A donor in a flat parabolic dot

The confinement has ω_x = 0.5 and ω_y = 4. In effective atomic units and without spin, H = ½p² + 0.125x² + 8y² − 1/r. Enclose E, the lowest level with even parity under x → −x and even parity under y → −y, in the 2D continuum.

Bounds, including intermediate ones, are rounded outwards (lower ones down, upper ones up). Gaps and percentages come from the printed numbers.

Expanded, H = H₀ − 1/r with H₀ = ½p² + 0.125x² + 8y². Its normal modes have Ω = 0.5 along x; Ω = 4 along y. So its spectrum in the sector starts at E₀ = 2.25.

Dropping the harmonic terms leaves the Coulomb level n = 1/2, so E ≥ −2. Giving 0.42p² to the attraction puts its level n = 1/2 at −2/0.84. Then H₀ − 0.42p² starts at 2.25·√0.16 ≥ 0.900. Together, E ≥ −1.481. From above, the trial function e^(−λr) with n, abs(m) = 1/2, 0 has ⟨H⟩ = 0.5λ² − 2λ + 6.09375/λ², and λ = 2.7 gives E ≤ −0.919.

To prove E ≥ ε, show that H − ε has no negative eigenvalue. For a share t of the kinetic energy, write H − ε = [t(p² + λ²)/2 − 1/r] + W. The bracket is diagonal in the Sturmians, which are Coulomb functions with the common exponent λ and ⟨1/r⟩ = 1. Its entries are tλn − 1, with n = radial nodes + |m| + ½, so only the first few are negative. If W ≥ 0, then W ≥ WP(PWP)⁻¹PW for any projector P (Aronszajn), and with P on a few Sturmians that leaves a finite matrix. For one function φ, with w = ⟨s, Wφ⟩ on each Sturmian s, the determinant changes sign, so that one negative eigenvalue is lifted, if ⟨φ, Wφ⟩ + Σw²/(tλn − 1) < 0. Sturmians left out of a table have w = 0.

Take t = 0.587, λ = 3 and ε = −1.203. Then H₀ − 0.2935p² starts at 2.25·√0.413 ≥ 1.4459. That is at least ε + tλ²/2 = 1.4385, so W ≥ 0. For the single Sturmian φ with n, abs(m) = 1/2, 0,
  Wφ = [0.6195/r − 3.297 + 0.125x² + 8y²]φ.
The table has each operator's element between s and φ at λ = 1. By scaling, w is their sum with the weights −3.297/3 = −1.099, 0.125/3³ ≈ 0.0046296 and 8/3³ ≈ 0.29630, plus 0.6195 for s = φ.
s (n, abs(m)) | overlap | x² | y² | w | tλn − 1 | w²/(tλn − 1)
1/2, 0 | 1/2 | 3/8 | 3/8 | 0.18285 | −0.1195 | −0.27978
3/2, 0 | −1/2 | −9/8 | −9/8 | 0.21095 | 1.6415 | 0.027109
5/2, 0 | 0 | 9/8 | 9/8 | 0.33855 | 3.4025 | 0.033686
5/2, 2 | 0 | 5√3/8 | −5√3/8 | −0.31574 | 3.4025 | 0.029300
7/2, 0 | 0 | −3/8 | −3/8 | −0.11285 | 5.1635 | 0.0024664
7/2, 2 | 0 | −√15/8 | √15/8 | 0.14120 | 5.1635 | 0.0038612
The last column and ⟨φ, Wφ⟩ = 0.18285 add up to −5.1e-4 < 0. That lifts the bracket's only negative entry, so E ≥ −1.203.

A mixture φ = Σ c·s does better, at t = 0.73, λ = 2.5 and ε = −1.18. Then H₀ − 0.365p² starts at 2.25·√0.27 ≥ 1.1691. That covers ε + tλ²/2 = 1.10125. With ⟨X⟩ for ⟨s, Xφ⟩ at λ = 2.5,
  w = ⟨s, Wφ⟩ = 0.675·n·c − 1.945⟨1⟩ + 0.125⟨x²⟩ + 8⟨y²⟩.
s (n, abs(m)) | c | ⟨1⟩ | ⟨x²⟩ | ⟨y²⟩ | w | tλn − 1 | w²/(tλn − 1)
1/2, 0 | 10 | 1.800 | 0.1680 | 0.1680 | 1.239 | −0.0875 | −17.54
3/2, 0 | 1 | −1.400 | −0.4080 | −0.4080 | 0.4205 | 1.7375 | 0.10
5/2, 0 | 0 | −0.4000 | 0.2160 | 0.2160 | 2.533 | 3.5625 | 1.801
5/2, 2 | 0 | 0 | 0.3464 | −0.3464 | −2.728 | 3.5625 | 2.089
7/2, 0 | 0 | 0 | 0.1200 | 0.1200 | 0.9750 | 5.3875 | 0.1765
7/2, 2 | 0 | 0 | 0.03098 | −0.03098 | −0.2440 | 5.3875 | 0.011
9/2, 0 | 0 | 0 | −0.09600 | −0.09600 | −0.7800 | 7.2125 | 0.084
9/2, 2 | 0 | 0 | −0.10733 | 0.10733 | 0.8452 | 7.2125 | 0.099
Here Σ cw = 12.81 and the last column sums to −13.18. Their total is negative, so E ≥ −1.18.

Now P takes all Sturmians with n ≤ N. The upper bound is Rayleigh–Ritz's in the same shells, with its own λ, and both are checked in interval arithmetic.
N | functions | λ | t | lower | upper | gap/binding | seconds, given λ
1/2 | 1 | 3 | 0.587 | −1.202 | −0.91 | 0.086 | 0.03
3/2 | 2 | 4.5 | 0.3 | −1.176 | −1.03 | 0.043 | 0.02
5/2 | 4 | 3.5 | 0.457 | −1.1458 | −1.122 | 0.0070 | 0.03
9/2 | 9 | 4 | 0.366 | −1.1386 | −1.1363 | 6.8e-4 | 0.03
13/2 | 16 | 4 | 0.366 | −1.13768 | −1.137400 | 8.3e-5 | 0.03
19/2 | 30 | 6 | 0.1766 | −1.1374843 | −1.1374733 | 3.2e-6 | 0.04
27/2 | 56 | 5 | 0.2471 | −1.13747851 | −1.13747831 | 5.9e-8 | 0.08
The binding energy obeys 3.38747831 ≤ E₀ − E ≤ 3.38747851, and relative gaps use its lower end. The earlier lower bounds fall short of the best upper one by 25% (free atom), 10% (shared kinetic energy), 1.9% (one-function projection) and 1.3% (mixture).

Perturbation theory from −2 adds 195/128 at first order, and −2.563 (|m| = 0) and −1.287 (|m| = 2) at second order. Its total, −4.33, is below the best lower bound by 94% of the binding energy.

Keeping only the lowest angular momenta, at N = 13/2 and the same λ, with t searched afresh:
max abs(m) | its weight in ψ at N = 27/2 (uncertified) | lower | upper
0 | 0.9870 | −1.150 | −1.050
2 | 0.0125 | −1.13817 | −1.1326
4 | 4.1e-4 | −1.13768 | −1.13707

The best Ritz function's moments (uncertified), with the first trial's in brackets, are ⟨1/r⟩ ≈ 4.86 (5.40), ⟨x²⟩ ≈ 0.134 (0.103) and ⟨y²⟩ ≈ 0.0786 (0.103).

Other levels, bounded the same way:
sector | level | lower | upper | level − E ≥ | ≤
odd in x, even in y | 1 | 1.8868 | 1.8869 | 3.0242 | 3.0244
even in x, odd in y | 1 | 4.8309 | 4.8310 | 5.9683 | 5.9685
odd in x, odd in y | 1 | 6.0133 | 6.0134 | 7.1507 | 7.1509

Varying a factor on the confining frequencies:
factor | E₀ | binding at least | at most
0.3 | 0.675 | 2.5562 | 2.5563
0.7 | 1.575 | 3.0770 | 3.0771
1 | 2.25 | 3.3874 | 3.3875
1.4 | 3.15 | 3.7410 | 3.7411